Bounds on BeLiHe⁷⁺ (equilateral triangle, R = 0.8 bohr) carried over from other molecules

Two electrons move in the continuum around fixed nuclei: Be, Li and He form an equilateral triangle of side R, where R = 0.8. In atomic units Ĥ = h₁ + h₂ + 1/r₁₂, with h = −∇²/2 − 4/r_Be − 3/r_Li − 2/r_He. Energies omit the nuclear repulsion, 6/0.8 + 8/0.8 + 12/0.8 = 32.5. The point group is Cs, with Be at (0.39, 0, 0), Li at (−0.35, 0.32, 0) and He at (−0.25, −0.48, 0). How well do certified results for other charges and sizes bound the energy E of its lowest singlet and triplet, with no new integral?

Bounds are rounded outwards (lower ones down, upper ones up), with L/κ and its weighted sum rounded down and the cost of missing charge up. Percentages come from the printed numbers.

Let another molecule have the certified lower bound L, and fit on some of these centres when enlarged κ times. Scaling gives κT − ΣZ/r + 1/r₁₂ ≥ L/κ with its charges Z, where T is the kinetic energy. From a library of solved molecules of comparable charge and size, a linear program picks some, with weights w that use no more repulsion than Ĥ has (Σw ≤ 1), and leave a share t = 1 − Σwκ ≥ 0 of T. If charges totalling z are missing once w is rounded down, they and tT are bounded like a hydrogenic atom, which costs z²/t for singlets and 5z²/(8t) for triplets. Then E is at least Σ wL/κ less that cost. Each row names a molecule, its charges and the centres that it is put on, and κ is the first two centres' distance here over that in the molecule (rounded up if irrational).

singlets of diatomics | L | κ | Z at Be | Z at Li | Z at He | L/κ | w
Li₂⁴⁺ (3, 3) on Be, Li | −13.512 | 0.8/1.25 = 0.64 | 3 | 3 | 0 | −21.113 | 0.625
N₂¹²⁺ (7, 7) on Be, Li | −79.698 | 0.8/0.5 = 1.6 | 7 | 7 | 0 | −49.812 | 5/56
N₂¹²⁺ (7, 7) on Be, He | −79.698 | 0.8/0.5 = 1.6 | 7 | 0 | 7 | −49.812 | 3/14
N₂¹²⁺ (7, 7) on Li, He | −79.698 | 0.8/0.5 = 1.6 | 0 | 7 | 7 | −49.812 | 1/14
weighted sum |  | 1 | 4 | 3 | 2 | −31.8752 | 1

No charge is missing, so E ≥ −31.8752.

singlets of up to three centres | L | κ | Z at Be | Z at Li | Z at He | L/κ | w
FC¹³⁺ (9, 6) on Be, Li | −107.442 | 0.8/0.4 = 2 | 9 | 6 | 0 | −53.721 | 0.125
LiHe₂⁵⁺ (3, 2, 2) on Be, Li, He | −16.243 | 0.8/1 = 0.8 | 3 | 2 | 2 | −20.304 | 0.625
Be₂Li⁹⁺ (4, 4, 3) on Be, Li, He | −34.917 | 0.8/0.8 = 1 | 4 | 4 | 3 | −34.917 | 0.25
weighted sum |  | 1 | 4 | 3 | 2 | −28.1344 | 1

No charge is missing, so E ≥ −28.1344. From above, the library's best singlet trial function for this shape, that of LiHe₂⁵⁺ (3, 2, 2) on Be, Li, He, with κ = 0.8, has T ≤ 7.044, 1/r₁₂ ≤ 1.436 and Σ1/r ≥ 4.674 at Be and 2.674 at Li/He, so E ≤ 7.044/0.8² + (1.436 − 4·4.674 − 5·2.674)/0.8 ≤ −27.281.

triplets of diatomics | L | κ | Z at Be | Z at Li | Z at He | L/κ | w
Li₂⁴⁺ (3, 3) on Be, Li | −12.860 | 0.8/1.25 = 0.64 | 3 | 3 | 0 | −20.094 | 0.625
N₂¹²⁺ (7, 7) on Be, Li | −73.831 | 0.8/0.5 = 1.6 | 7 | 7 | 0 | −46.145 | 5/56
N₂¹²⁺ (7, 7) on Be, He | −73.831 | 0.8/0.5 = 1.6 | 7 | 0 | 7 | −46.145 | 3/14
N₂¹²⁺ (7, 7) on Li, He | −73.831 | 0.8/0.5 = 1.6 | 0 | 7 | 7 | −46.145 | 1/14
weighted sum |  | 1 | 4 | 3 | 2 | −29.8632 | 1

No charge is missing, so E ≥ −29.8632.

triplets of up to three centres | L | κ | Z at Be | Z at Li | Z at He | L/κ | w
FC¹³⁺ (9, 6) on Be, Li | −90.331 | 0.8/0.4 = 2 | 9 | 6 | 0 | −45.166 | 0.127
LiHeH⁴⁺ (3, 2, 1) on Be, Li, He | −11.069 | 0.8/1.25 = 0.64 | 3 | 2 | 1 | −17.296 | 0.098
LiHe₂⁵⁺ (3, 2, 2) on Be, Li, He | −14.225 | 0.8/1 = 0.8 | 3 | 2 | 2 | −17.782 | 0.519
Li₂He⁶⁺ (3, 3, 2) on Be, Li, He | −17.716 | 0.8/1 = 0.8 | 3 | 3 | 2 | −22.145 | 0.137
B₃¹³⁺ (5, 5, 5) on Be, Li, He | −57.098 | 0.8/0.6 = 4/3 | 5 | 5 | 5 | −42.824 | 0.117
weighted sum |  | 0.99752 | 3.99 | 2.992 | 1.995 | −24.7043 | 0.998

With z = 0.01 + 0.008 + 0.005 and t = 0.00248, E ≥ −24.7043 − 0.1334 = −24.8377. From above, the library's best triplet trial function for this shape, that of LiHeH⁴⁺ (3, 2, 1) on Be, Li, He, with κ = 0.64, has T ≤ 7.526, 1/r₁₂ ≤ 0.779 and Σ1/r ≥ 3.922 at Be, 2.946 at Li and 1.712 at He, so E ≤ 7.526/0.64² + (0.779 − 4·3.922 − 3·2.946 − 2·1.712)/0.64 ≤ −24.080.

Solving this system directly shows the losses. In brackets is each bound's distance from the direct upper bound, relative to the ionization energy (the ion's ground energy, from a separate trial function, less this level's upper bound: −14.811 + 27.540 = 12.729 for ¹A′, −14.811 + 24.335 = 9.524 for ³A′):

spin | direct enclosure | direct, without electron repulsion | carried lower bounds | carried upper bound
singlet | [−27.540432, −27.540203] | −29.640 (16%) | −31.8752 (34%), −28.1344 (4.7%) | −27.281 (2.0%)
triplet | [−24.336219, −24.335641] | −25.568 (13%) | −29.8632 (58%), −24.8377 (5.3%) | −24.080 (2.7%)

The carried bounds alone put the triplet at least 2.4433 above the singlet.